Random springs in a harmonic triangular lattice: the zero-point energy

Atoms of mass 1 (A) and 3 (B) on an infinite triangular lattice whose B atoms form a kagome net, with A atoms in its hexagons move in two dimensions. A spring along the unit vector d costs ½K(d·(x_i − x_j))², with K = 1 to first neighbours (3 springs per atom). Independently, with probability 1/4, each spring has its stiffness multiplied by 4.
Bound the quantum ground-state energy per atom, e, with ħ = 1.

Bounds and ranges, including those in percent, are rounded outwards (lower ends down, upper ends up). Gaps and other percentages come from the printed bounds.

Let ξ = 1 or 4 be the factor on a spring's stiffness, so that ξ_k = ⟨ξᵏ⟩ = 7/4, 19/4, 67/4, 259/4. With D the force-constant matrix in mass-weighted coordinates, e = ½ tr √D per atom. This is 1.12276 to 1.12297 if every ξ = 1, and 2.24552 to 2.24594 if every ξ = 4. It is jointly concave in the ξ's and, as a trace norm, jointly convex in their square roots. By Jensen's inequality, the uniform crystal with ξ = 7/4 gives e ≤ 1.4856, and that with ξ = 25/16 = ⟨√ξ⟩² gives e ≥ 1.4034. The latter is also the energy of two pure domains, up to rounding.

At most μ₀ = 2 modes per atom can have ω > 0. The moments μ_k = tr Dᵏ per atom are sums over closed walks on the springs. Staying on one has the weight K(1/m_i + 1/m_j), and stepping to another at the same atom ±K/m times the cosine of their angle. Using one spring j times brings a factor ξ_j:
μ₁ = 3ξ₁ = 21/4
μ₂ = (10/3)ξ₂ + 4ξ₁² = 337/12
μ₃ = 4ξ₃ + (44/3)ξ₁ξ₂ + (125/36)ξ₁³ = 478139/2304
μ₄ = (136/27)ξ₄ + (224/9)ξ₁ξ₃ + (769/54)ξ₂² + (791/27)ξ₁²ξ₂ − (22/27)ξ₁⁴ = 6205379/3456

Now 2e sums ω over the modes, and μ_k sums ω²ᵏ. By Hölder's inequality, e ≤ ½√(μ₀μ₁) ≤ 1.6202 and e ≥ ½√(μ₁³/μ₂) ≥ 1.1349. Polynomials that are nonnegative for ω ≥ 0 and have no odd power beyond ω, summed over the modes, do better:
(ω − 1)²(ω − 3)²(ω² + 8ω + 19) = ω⁶ − 23ω⁴ + 235ω² − 384ω + 171 ≥ 0, so 768e ≤ 171μ₀ + 235μ₁ − 23μ₂ + μ₃, or e ≤ 1.4810.
ω(ω − 1.5)²(ω − 3)²(44ω³ + 396ω² + 1251ω + 1458) = 44ω⁸ − 1026ω⁶ + 8322.75ω⁴ − 33716.25ω² + 29524.5ω ≥ 0, so 59049e ≥ 33716.25μ₁ − 8322.75μ₂ + 1026μ₃ − 44μ₄, or e ≥ 1.3073.

Such polynomials with n double roots need the moments up to μ_2n, and the best roots are Gauss nodes. The moments are exact, from an expansion in the fluctuations of ξ with the listed number of terms.
n | μ_2n/μ_(2n−1) | terms | e ≥ | e ≤ | gap/upper bound | seconds from n − 1 to n
2 | 8.65 | 2640 | 1.312 | 1.475 | 11% | 0.005
3 | 10.1 | 29828 | 1.372 | 1.448 | 5.2% | 0.04
4 | 10.9 | 312456 | 1.401 | 1.440 | 2.7% | 0.7
5 | 11.4 | 3157680 | 1.4128 | 1.4361 | 1.6% | 10
In all, 1.4128 ≤ e ≤ 1.4361.

The random mixture lies 0.6% to 2.4% above two pure domains. At other probabilities, with n = 4 or the domains for the lower bound:
probability | μ₁ | μ₂ | e ≥ | e ≤ | excess over domains
0.1 | 3.9 | 1132/75 | 1.2350 (domains) | 1.2564 | at most 1.8%
0.5 | 7.5 | 160/3 | 1.693 | 1.730 | 0.5% to 2.8%
0.75 | 9.75 | 997/12 | 1.9720 | 2.0001 | 0.3% to 1.8%
0.9 | 11.1 | 7732/75 | 2.1332 (domains) | 2.1531 | at most 0.94%